Moment hierarchy for a compass–Γ-type model on the Union Jack lattice, K = (−1, −1), Γ = 0.2

Spins 1/2 with Pauli matrices σ = (X, Y, Z) sit on the infinite Union Jack lattice (the dual of the tiling 4.8²). Its 2D cell has two sites (A, B), and A(1,0) is A shifted by (1,0) cells. Each cell's six bonds form two symmetry classes:
class 1, K₁ = −1: x-bond A–A(1,0); y-bond A–A(0,1) (making a connected net)
class 2, K₂ = −1: x-bonds A–B, A–B(−1,1); y-bonds A–B(−1,0), A–B(0,1) (making a connected net)
H = Σ K σᵞᵢσᵞⱼ + Γ Σ (σᵅᵢσᵝⱼ + σᵝᵢσᵅⱼ) counts each bond once, with Γ = 0.2. Here γ is the bond's own axis, and α and β are the other two. Bound the ground-state energy per site, e.

Bounds and proved ranges are rounded outwards (lower ends down, upper ends up). Gaps and percentages come from the printed numbers.

Let k₁, k₂ be the means of ⟨σᵞσᵞ⟩ over each class and g₁, g₂ those of ⟨σᵅσᵝ + σᵝσᵅ⟩ over each class. Then e = −k₁ − 2k₂ + 0.2 g₁ + 0.4 g₂. A symmetry that permutes the bonds' axes permutes X, Y and Z with them, by a rotation that includes time reversal if the permutation is odd. One bond is diagonal in Bell states, with levels 1, 1, −1.4, −0.6. Term by term, e ≥ −3 × 1.4 = −4.2000.

Any state bounds e from above. These repeat a unit along the given cell vectors, perhaps with commuting or disjoint gates on top, so that interval arithmetic can evaluate them on the infinite lattice.
optimized unit | repeated by | e ≤
two unentangled spins | (1,0) (0,1) | −1.6116
two spins with 6 commuting gates exp(−iθSᶻSᶻ), one a bond, in local axes | (1,0) (0,1) | −1.7157
one 16-site cluster | (2,2) (2,−2) | −1.7242
one 16-site cluster joined by three 4-site gates | (2,2) (2,−2) | −1.7670

The matrix ⟨P†Q⟩ over any list of operators is positive semidefinite in every state. A ground state averaged over symmetries keeps its energy, so entries can be equated under translations and 4 point operations, and many vanish or coincide by spin symmetries and time reversal. Optimizing over the remaining entries, or moments, is a semidefinite program, whose dual certificate is verified in interval arithmetic. Lists are centred on A and B, with 1 included, and reach is the sum of an operator's sites' distances from the centre, in bonds. For example, with A, A(1,0), A(0,1), B as sites 0 to 3, the matrix's real part includes
P \ Q | X₀ | X₁ | X₃ | iZ₀Z₁ | iZ₀Z₃
X₀ | 1 | k₁ | k₂ | (1/2)g₁ | ⟨Y₀Z₃⟩
X₁ | k₁ | 1 | ⟨X₁X₃⟩ | (1/2)g₁ | 0
X₃ | k₂ | ⟨X₁X₃⟩ | 1 | 0 | ⟨Z₀Y₃⟩
iZ₀Z₁ | (1/2)g₁ | (1/2)g₁ | 0 | 1 | ⟨Z₁Z₃⟩
iZ₀Z₃ | ⟨Y₀Z₃⟩ | 0 | ⟨Z₀Y₃⟩ | ⟨Z₁Z₃⟩ | 1

rung | operators added (how many at each centre) | moments | e ≥ | relative gap to −1.7670 | uncertified k₁, k₂, g₁, g₂ | seconds
1 | X, Y, Z to reach 1 (27+15); H's own bond strings to reach 1 (24+12) | 57 | −1.9817 | 12% | 0.50, 0.59, −0.40, −0.54 | <0.1
2 | X, Y, Z to reach 3 (147+135); H's own bond strings to reach 2 (48+24) | 591 | −1.9516 | 10% | 0.48, 0.59, −0.40, −0.54 | 1
3 | other Pauli strings on bonds to reach 1 (48+24) | 807 | −1.8284 | 3.5% | 0.47, 0.53, −0.43, −0.51 | 2
4 | X, Y, Z to reach 5 (363+351); other Pauli strings on bonds to reach 2 (96+48) | 2361 | −1.8179 | 2.9% | 0.47, 0.53, −0.44, −0.52 | 34

Starting from rung 3's −1.8284, each group of operators is either dropped or extended by one shell, and the extensions' gains were used to choose rung 4:
operators | e ≥ if dropped | next reach (how many) | moments | e ≥ if extended
X, Y, Z | −1.9260 | 4 (243+231) | 1122 | −1.8214
H's own bond strings | −1.8373 | 3 (120+84) | 2121 | −1.8281
other Pauli strings on bonds | −1.9516 | 2 (96+48) | 1647 | −1.8263
Dropping other Pauli strings on bonds costs most, 0.1232 or 201% of that rung's gap. Of the extensions that were run, that of X, Y, Z gains most, 0.007 or 11% of that rung's gap.

Rung 4 raises the −4.2000 found by hand to −1.8179, with a separate certificate that isn't printed. So −1.8179 ≤ e ≤ −1.7670, which is 0.1554 to 0.2063 below the unentangled state's −1.6116. Diagonalizing 16 sites with periods (2,2) (2,−2) gives an uncertified −1.7938. Minimizing and maximizing a mean under rung 3 and e ≤ −1.7670 bounds it too.
symmetry-averaged mean | rung 4, uncertified | best trial state | proved range
k₁ | 0.471 | 0.453 | 0.336 to 0.561
k₂ | 0.525 | 0.500 | 0.448 to 0.589
g₁ | −0.445 | −0.465 | not run
g₂ | −0.517 | −0.550 | −0.785 to −0.142

At other values of Γ, rung 3 and a state with commuting gates, its repeating unit and angles chosen afresh for each row, give these bounds, beside the rung's uncertified means:
Γ | e ≥ | e ≤ | relative gap | k₁ | k₂ | g₁ | g₂
−0.4 | −2.2033 | −2.0706 | 6.4% | 0.40 | 0.48 | 0.63 | 0.75
−0.2 | −1.8284 | −1.7157 | 6.6% | 0.47 | 0.53 | 0.43 | 0.51
0 | −1.6916 | −1.6142 | 4.8% | 0.53 | 0.58 | 0.00 | 0.00
0.4 | −2.2033 | −2.0706 | 6.4% | 0.40 | 0.48 | −0.63 | −0.75
0.6 | −2.6491 | −2.5014 | 5.9% | 0.36 | 0.45 | −0.69 | −0.81
1 | −3.5959 | −3.4038 | 5.6% | 0.33 | 0.43 | −0.72 | −0.84